Bounds from concavity in the Hubbard model on the two-leg ladder at n = 2/3

Spin-½ electrons move on an infinite one-dimensional lattice with sites A and B in each cell. Each cell's bonds, with the far end's cell offset in brackets, are of two types:
  α (legs): A–A(1), B–B(1), with t = 1
  β (rungs): A–B, with t = 2
Each site has three bonds.

  H = −Σ_bonds t T_ij + Σ_sites U d_i,

with T_ij = Σ_σ (c†_iσ c_jσ + h.c.), n_i = n_i↑ + n_i↓ and d_i = n_i↑ n_i↓. Here U = 4. There are n = 2/3 electrons per site, or 4/3 per cell, and e is the ground-state energy per site. What do energy bounds at other values of U prove about w = ⟨∂H/∂U⟩ per site, in any ground state at U = 4?

Bounds on e and w are rounded outwards (lower ones down, upper ones up), and a tiny safety margin can shift even round values. Gaps come from the printed numbers.

Here w = ⟨d_i⟩, averaged over equivalent terms. The ground state at U = 4 is a trial state at any other U, so e(U) ≤ e(4) + (U − 4)w. A lower bound at a larger U therefore limits w from below, and one at a smaller U from above.

Lower bounds come from Anderson's argument. In a symmetry-averaged state equivalent terms have equal means, so one cell of H − μ Σ n_i has the same mean as any cluster operator h with the same total coefficient for each type of term. That mean is at least the lowest level of h over all particle numbers. All sites are equivalent. The coefficients are optimized on the sites A0 B0 A1 B1, and then on A0 B0 A1 B1 A2 B2 A3 B3, there with T_ij and S_i·S_j allowed on further pairs (S_i the spin at i), in 3 s a point. Sites are named by position, so B1 is site B of cell 1. Upper bounds are from matrix-product states of bond dimension up to 56. The gap between the two is given relative to the energy that the upper bound gains over uncorrelated sites, filled at random so as to minimize just the on-site terms. These have energy 0.

At U = 4, with sites numbered from 1 as listed, the coefficients on four sites, at μ = 0.8, round to
  h = −2(T_13 + T_24)/2 − 2(T_12 + T_34)/2 + 8(d_1 + d_2 + d_3 + d_4)/4 − 1.6(n_1 + n_2 + n_3 + n_4)/4.
With 0, 1, 2, … electrons the lowest levels are about 0.00, −2.40, −4.427, −4.409, −4.428, −3.21, −2.03, 1.20, 4.80. The proved minimum gives e ≥ [−4.4285 + 0.8 × 4/3]/2 ≥ −1.681.

At U = 8, the coefficients on four sites, at μ = 1.316, round to
  h = −2(T_13 + T_24)/2 − 2(T_12 + T_34)/2 + 16(d_1 + d_2 + d_3 + d_4)/4 − 2.632(n_1 + n_2 + n_3 + n_4)/4.
The levels are about 0.00, −2.66, −4.735, −4.726, −4.735, −2.04, 0.63, 5.39, 10.74. The proved minimum gives e ≥ [−4.7348 + 1.316 × 4/3]/2 ≥ −1.491.

The table's other lower bounds, including all those on 8 sites, come from separate certificates that are not shown. Unless stated otherwise, what follows uses the better lower bound in each row.
U | lower bound, 4 sites | lower bound, 8 sites | upper bound | gap
0 | −2.001 | −1.924 | – | –
1 | −1.903 | −1.820 | – | –
2 | −1.819 | −1.731 | −1.690 | 2.4%
3 | −1.745 | −1.655 | – | –
4 | −1.681 | −1.589 | −1.546 | 2.8%
6 | −1.574 | −1.482 | – | –
8 | −1.491 | −1.402 | −1.358 | 3.2%
12 | −1.378 | −1.293 | – | –
16 | −1.310 | −1.225 | – | –

The chords from U = 4 are:
  to 0: w ≤ (−1.546 + 1.924)/4 ≤ 0.095
  to 1: w ≤ (−1.546 + 1.820)/3 ≤ 0.092
  to 2: w ≤ (−1.546 + 1.731)/2 ≤ 0.093
  to 3: w ≤ (−1.546 + 1.655) ≤ 0.109
  to 6: w ≥ (−1.482 + 1.546)/2 ≥ 0.032
  to 8: w ≥ (−1.402 + 1.546)/4 ≥ 0.036
  to 12: w ≥ (−1.293 + 1.546)/8 ≥ 0.031
  to 16: w ≥ (−1.225 + 1.546)/12 ≥ 0.026
So 0.036 ≤ w ≤ 0.092, from U = 8 and 1. The trial state has 0.062 (uncertified). With four sites the range is 0.021 to 0.114. The short chord to 6 is not the best, and over so small a step the gap 0.043 amounts to 0.022 in w.

At U = 2 the best chords go to 6 and 0: w ≥ (−1.482 + 1.690)/4 ≥ 0.052 and w ≤ (−1.690 + 1.924)/2 ≤ 0.117, against 0.083 in the trial state.
At U = 8 the best chords go to 16 and 4: w ≥ (−1.225 + 1.358)/8 ≥ 0.016 and w ≤ (−1.358 + 1.589)/4 ≤ 0.058, against 0.035 in the trial state.
These two ranges overlap, so they do not prove that w changes at all. Concavity also fills in the table: e(5) is at least the average of −1.589 and −1.482, so at least −1.536, and at most −1.546 + 1 × (0.092) ≤ −1.454.